The order of the low levels of two electrons on five charges 2/3 (line, R = 2.5 bohr)

Two electrons move in the continuum around fixed point charges: X(1), X(2), X(3), X(4) and X(5) lie on a line in that order, with spacing R, where R = 2.5. In atomic units Ĥ = h₁ + h₂ + 1/r₁₂, with h = −∇²/2 − (2/3)/r_X(1) − (2/3)/r_X(2) − (2/3)/r_X(3) − (2/3)/r_X(4) − (2/3)/r_X(5). Energies omit the Coulomb energy among the centres, 4·(4/9)/2.5 + 3·(4/9)/5 + 2·(4/9)/7.5 + (4/9)/10 ≈ 1.141. The point group is D∞h, of whose rotations about the z axis only multiples of 45° are used to sort the states. Levels are numbered 1¹Σg⁺, 2¹Σg⁺, … in each sector. How much of their order can be proved?

Bounds are rounded outwards (lower ones down, upper ones up). Gaps come from the printed numbers.

The states of h below −0.263 are counted by the eigenvalues above 1 of its Birman–Schwinger kernel. Expanding that in 1425 Sturmians, with a bound on the rest, shows that eigenvalue number 27 is at most 0.983, so there are only 26: 6×σg + 4×σu + 3×πu + 2×πg + δg + δu + φu. Gaussian orbitals |i⟩ approximate those, and δg + πu + 2×σu + 2×σg + πg more allow for correlation. Bounds on their residuals prove h ≥ Σ eᵢ|i⟩⟨i| − 0.263(1 − P), where P projects on all 36. These are the main ones used below, with their radius about the centre of charge, their mean inverse distance from each kind of centre (which shows where they sit) and their e:

orbital | √⟨r²⟩ | ⟨1/r_X(1)⟩ | ⟨1/r_X(2)⟩ | ⟨1/r_X(3)⟩ | e
1σg | 2.44 | 0.23 | 0.46 | 0.66 | −1.0456
1σu | 3.57 | 0.31 | 0.49 | 0.34 | −0.9181
2σg | 4.25 | 0.38 | 0.34 | 0.42 | −0.7736
2σu | 4.97 | 0.39 | 0.32 | 0.28 | −0.6123
1πu | 3.7 | 0.19 | 0.28 | 0.34 | −0.6003
1πg | 4.9 | 0.21 | 0.26 | 0.24 | −0.4913
3σg | 5.0 | 0.18 | 0.27 | 0.25 | −0.4863

Without repulsion a configuration has its bare energy, the sum of its e. A state with an electron outside P is only known to lie above −1.0456 − 0.263 = −1.3086, a ceiling on every bound from these orbitals. Bazley's projection restores part of the repulsion: by Cauchy–Schwarz, 1/r₁₂ is at least the operator that is (Q r₁₂ Q)⁻¹ on a set Q of configurations and 0 elsewhere, so that replacement lowers every level. Here Q holds all 1296 products, and the true Ĥ in the same space gives upper bounds (22 s). Each gap is relative to the level's distance below the one-electron ion at −1.045.

level | leading configuration (uncertified) | its bare energy | lower | upper | gap
1¹Σg⁺ | (1σg)² 67% | −1.0456 − 1.0456 = −2.0912 | −1.775 | −1.769 | 0.83%
1³Σu⁺ | 1σg 1σu 92% | −1.0456 − 0.9181 = −1.9637 | −1.750 | −1.748 | 0.28%
1¹Σu⁺ | 1σg 1σu 71% | −1.0456 − 0.9181 = −1.9637 | −1.629 | −1.621 | 1.4%
1³Σg⁺ | 1σg 2σg 92% | −1.0456 − 0.7736 = −1.8192 | −1.594 | −1.591 | 0.55%
2¹Σg⁺ | (1σu)² 36% | −0.9181 − 0.9181 = −1.8362 | −1.575 | −1.563 | 2.3%
2³Σu⁺ | 1σu 2σg 81% | −0.9181 − 0.7736 = −1.6917 | −1.494 | −1.490 | 0.90%
3¹Σg⁺ | 1σg 2σg 44% | −1.0456 − 0.7736 = −1.8192 | −1.480 | −1.470 | 2.4%
3³Σu⁺ | 1σg 2σu 86% | −1.0456 − 0.6123 = −1.6579 | −1.439 | −1.434 | 1.3%
2¹Σu⁺ | 1σg 2σu 33% | −1.0456 − 0.6123 = −1.6579 | −1.423 | −1.409 | 3.8%
1³Πu | 1σg 1πu 87% | −1.0456 − 0.6003 = −1.6459 | −1.411 | −1.406 | 1.4%
1¹Πu | 1σg 1πu 75% | −1.0456 − 0.6003 = −1.6459 | −1.387 | −1.380 | 2.1%
1¹Πg | 1σg 1πg 62% | −1.0456 − 0.4913 = −1.5369 | −1.357 | −1.354 | 0.97%
4¹Σg⁺ | 1σg 3σg 47% | −1.0456 − 0.4863 = −1.5319 | −1.349 | −1.344 | 1.7%
1³Πg | 1σg 1πg 69% | −1.0456 − 0.4913 = −1.5369 | −1.348 | −1.345 | 1.0%
2³Σg⁺ | 1σg 3σg 69% | −1.0456 − 0.4863 = −1.5319 | −1.340 | −1.334 | 2.1%
3¹Σu⁺ | 1σu 2σg 38% | −0.9181 − 0.7736 = −1.6917 | −1.337 | −1.323 | 5.0%
3³Σg⁺ | 1σu 2σu 56% | −0.9181 − 0.6123 = −1.5304 | −1.331 | −1.325 | 2.1%

The same calculation puts every other level at −1.310 or above, so exactly 7·1 + 2·2 + 6·3 + 2·6 = 41 states lie lower, counting each level's spin and spatial degeneracy. The proved order is 1¹Σg⁺ < 1³Σu⁺ < 1¹Σu⁺ < 1³Σg⁺ < 2¹Σg⁺ < 2³Σu⁺ < 3¹Σg⁺ < 3³Σu⁺ < {2¹Σu⁺, 1³Πu} < 1¹Πu < 1¹Πg < {4¹Σg⁺, 1³Πg} < {2³Σg⁺, 3¹Σu⁺, 3³Σg⁺}, with chains of overlapping enclosures in braces. Within braces, 2³Σg⁺ lies below 3³Σg⁺.

Separate Temple–Lehmann bounds with correlated Gaussians narrow 1¹Σg⁺ to [−1.7704628, −1.7704506], 1³Σu⁺ to [−1.74820400, −1.74819815] and 1¹Σu⁺ to [−1.6233652, −1.6233444].

Where one configuration makes up at least half of both a triplet and a singlet of the same symmetry, the best of these enclosures test Hund's rule. The means are those of the pure configuration in each spin:

configuration | levels | ⟨r₁₂⟩ | ⟨1/r₁₂⟩ | singlet − triplet | lower level
1σg 1σu | 1³Σu⁺, 1¹Σu⁺ | 4.85, 2.98 | 0.239, 0.450 | [0.12483295, 0.12485960] | triplet
1σg 1πu | 1³Πu, 1¹Πu | 4.34, 3.85 | 0.270, 0.337 | [0.019, 0.031] | triplet
1σg 1πg | 1³Πg, 1¹Πg | 5.09, 5.02 | 0.231, 0.254 | [−0.012, −0.006] | singlet